Relaxation rate of a facilitated spin chain with a softened constraint

In equilibrium the sites of an infinite chain independently hold 0 or 1, with probabilities 1/4 and 3/4. Site i is redrawn at rate 1 if at least one of the sets {i − 1}, {i + 1, i + 3} and {i + 2, i + 3} holds only 1's, and at rate 1/10 otherwise. Bound the generator's gap Δ.

All bounds are rounded outwards (lower ones down, upper ones up). The percentage width comes from the printed bounds, as does the percentage after “at least”, which is rounded down.

Minus the generator is H = Σhᵢ, where hᵢ = g(1 − average over site i), and the rate g depends on the context, which is written with a dot for that site. Comparison with independent sites gives Δ ≥ 1/10.

On 2 free sites (in parentheses) between fixed ones, the nonzero blocks of H are
0(00,01,10,11)000 (and 2 more with this spectrum): [[6,−3,−3,0], [−1,4,0,−3], [−1,0,31,−30], [0,−1,−10,11]]/40, characteristic polynomial x(10x − 1)(400x² − 480x + 71), eigenvalues 0, 1/10, (12 − √73)/20, (12 + √73)/20
0(00,01,10,11)010: [[6,−3,−3,0], [−1,31,0,−30], [−1,0,31,−30], [0,−10,−10,20]]/40, characteristic polynomial x(40x − 31)(40x² − 57x + 8), eigenvalues 0, (57 − √1969)/80, 31/40, (57 + √1969)/80
0(00,01,10,11)011 (and 6 more with this spectrum): [[33,−30,−3,0], [−10,40,0,−30], [−1,0,31,−30], [0,−10,−10,20]]/40, characteristic polynomial x(x − 1)(40x² − 84x + 35), eigenvalues 0, (21 − √91)/20, 1, (21 + √91)/20
0(00,01,10,11)101: [[33,−30,−3,0], [−10,13,0,−3], [−1,0,31,−30], [0,−1,−10,11]]/40, eigenvalues 0, 1/10, 1, 11/10
0(00,01,10,11)111 (and 3 more with this spectrum): [[6,−3,−3,0], [−1,4,0,−3], [−1,0,4,−3], [0,−1,−1,2]]/4, eigenvalues 0, 1 (×2), 2

On 3 free sites, the slowest blocks of H are
0(000,001,010,011,100,101,110,111)000 (and 1 more with this spectrum): [[9,−3,−3,0,−3,0,0,0], [−1,7,0,−3,0,−3,0,0], [−1,0,34,−30,0,0,−3,0], [0,−1,−10,14,0,0,0,−3], [−1,0,0,0,34,−3,−30,0], [0,−1,0,0,−1,32,0,−30], [0,0,−1,0,−10,0,41,−30], [0,0,0,−1,0,−10,−10,21]]/40, characteristic polynomial x(10x − 1)(10x − 11)(400x² − 480x + 71)(8000x³ − 19200x² + 11680x − 1821), eigenvalues 0, 1/10, (12 − √73)/20, 0.243, 0.601, …
0(000,001,010,011,100,101,110,111)010: [[9,−3,−3,0,−3,0,0,0], [−1,34,0,−30,0,−3,0,0], [−1,0,34,−30,0,0,−3,0], [0,−10,−10,23,0,0,0,−3], [−1,0,0,0,34,−3,−30,0], [0,−1,0,0,−1,32,0,−30], [0,0,−1,0,−10,0,41,−30], [0,0,0,−1,0,−10,−10,21]]/40, eigenvalues 0, 1/10, 0.229, 0.598, 0.847, …

Upper bounds. A test function Σₓe^(ikx)uₓ gives Δ ≤ f/S, its Dirichlet form over its variance, per site. Below, [w] is 1 where the string w occurs and 0 elsewhere. For u = [0] at k = 0, f sums probability × rate × |change|² over one direction of each move that contributes: 0(1→0)00 3/256 × 1/40 × 1; 0(1→0)010 9/1024 × 1/40 × 1; 0(1→0)011 27/1024 × 1/4 × 1; 0(1→0)100 9/1024 × 1/40 × 1; 0(1→0)101 27/1024 × 1/4 × 1; 0(1→0)110 27/1024 × 1/40 × 1; 0(1→0)111 81/1024 × 1/4 × 1; 1(1→0) 9/16 × 1/4 × 1. S is the Fourier sum of the covariances at all distances, and both come from unrounded values. The best few distinct bounds from each length of string, with k the best multiple of π/2 or π/3 for each u:
u | mean | covariance at distance 0, 1, … | k | S | f | Δ ≤
[0] | 1/4 | 3/16 | 0 | 3/16 | 0.175 | 0.934
[01] | 3/16 | 39/256, −9/256 | π | 57/256 | 1815/8192 | 605/608
[11] | 9/16 | 63/256, 27/256 | 0 | 117/256 | 4959/10240 | 551/520
[101] | 9/64 | 495/4096, −81/4096, 27/4096 | π | 711/4096 | 0.175 | 1.01
[111] | 27/64 | 999/4096, 567/4096, 243/4096 | 0 | 2619/4096 | 0.746 | 1.17
[0000] | 1/256 | 255/65536, 63/65536, 15/65536, 3/65536 | 0 | 417/65536 | 0.00775 | 1.22
[00000] | 1/1024 | 0.000976, 0.000243, 0.0000601, 0.0000143, … | 0 | 0.00162 | 0.00206 | 1.28
[000000] | 1/4096 | 0.000244, 0.0000610, 0.0000152, 3.76×10⁻⁶, … | 0 | 0.000406 | 0.000545 | 1.35
Optimizing u on 2, 3, 7, 9 sites (2, 4, 64, 256 parameters, 0.4 s) gives Δ ≤ 0.909, 0.894, 0.790, 0.785 at k = 0.

Lower bounds. Let εₘ be the least nonzero level of m consecutive terms with the worst fixed boundary. Terms more than 3 apart commute, so their products are ≥ 0, and ‖h‖ ≤ 1. Squaring the block and adding its translates, as Knabe did, then gives Δ ≥ (mεₘ − 3²)/(m − 3), which no length below makes positive. More flexibly, a semidefinite program makes Σᵢⱼhᵢhⱼ/(m − |i − j|) − γΣhᵢ/m + Y⊗1 − 1⊗Y ≥ 0 on the block, where Y acts on the excited states of m − 1 terms, within each class of strings that they connect. Over all translates Y cancels and only distant products are missing, so H² ≥ γH and Δ ≥ γ.
m | largest matrix | εₘ ≥ | that boundary | unknowns in Y | γ | seconds
4 | 16 | 0.2202 | 0…000 | 448 | 0.472 | 0.1
5 | 32 | 0.2844 | 0…000 | 1920 | 0.629 | 2
6 | 64 | 0.3489 | 0…000 | 7936 | 0.732 | 70
7 | 128 | 0.4062 | 0…000 | – | not run | 0.1
8 | 256 | 0.4243 | 0…000 | – | not run | 0.4

What mattered at m = 5. Each version of that inequality is limited by a worst block state (uncertified), whose products at distance 0, 1, … add up to about the best γ, in units of its energy. With Y = 0 it has 67, 1, 1, 31, <1% of its energy on successive terms, whereas Y forces equal shares.
version | % of its energy in the leading contexts | products by distance | γ
Y = 0 | 0·111: 36, 1·111: 18, 0·011: 15, 0·101: 12, the rest: 19 | 0.8808, −0.0111, −0.0502, −0.7483, 0.0011 | 0.0723
no products beyond distance 3 | 0·000: 75, 1·000: 12, 0·011: 4, 0·001: 2, the rest: 7 | 0.284, 0.002, 0.115, 0.075 | 0.475
full | 0·000: 80, 1·000: 9, 0·011: 3, 0·001: 2, the rest: 6 | 0.250, 0.025, 0.121, 0.094, 0.140 | 0.629

So 0.732 ≤ Δ ≤ 0.785, a width of 6.8% of the upper bound. The level ε₈ ≤ 0.4244, with <1, 1, 3, 8, 19, 34, 35, <1% of its energy on successive terms (averaged over its degenerate states), lies at least 42% below Δ: the ends put it inside the bulk gap.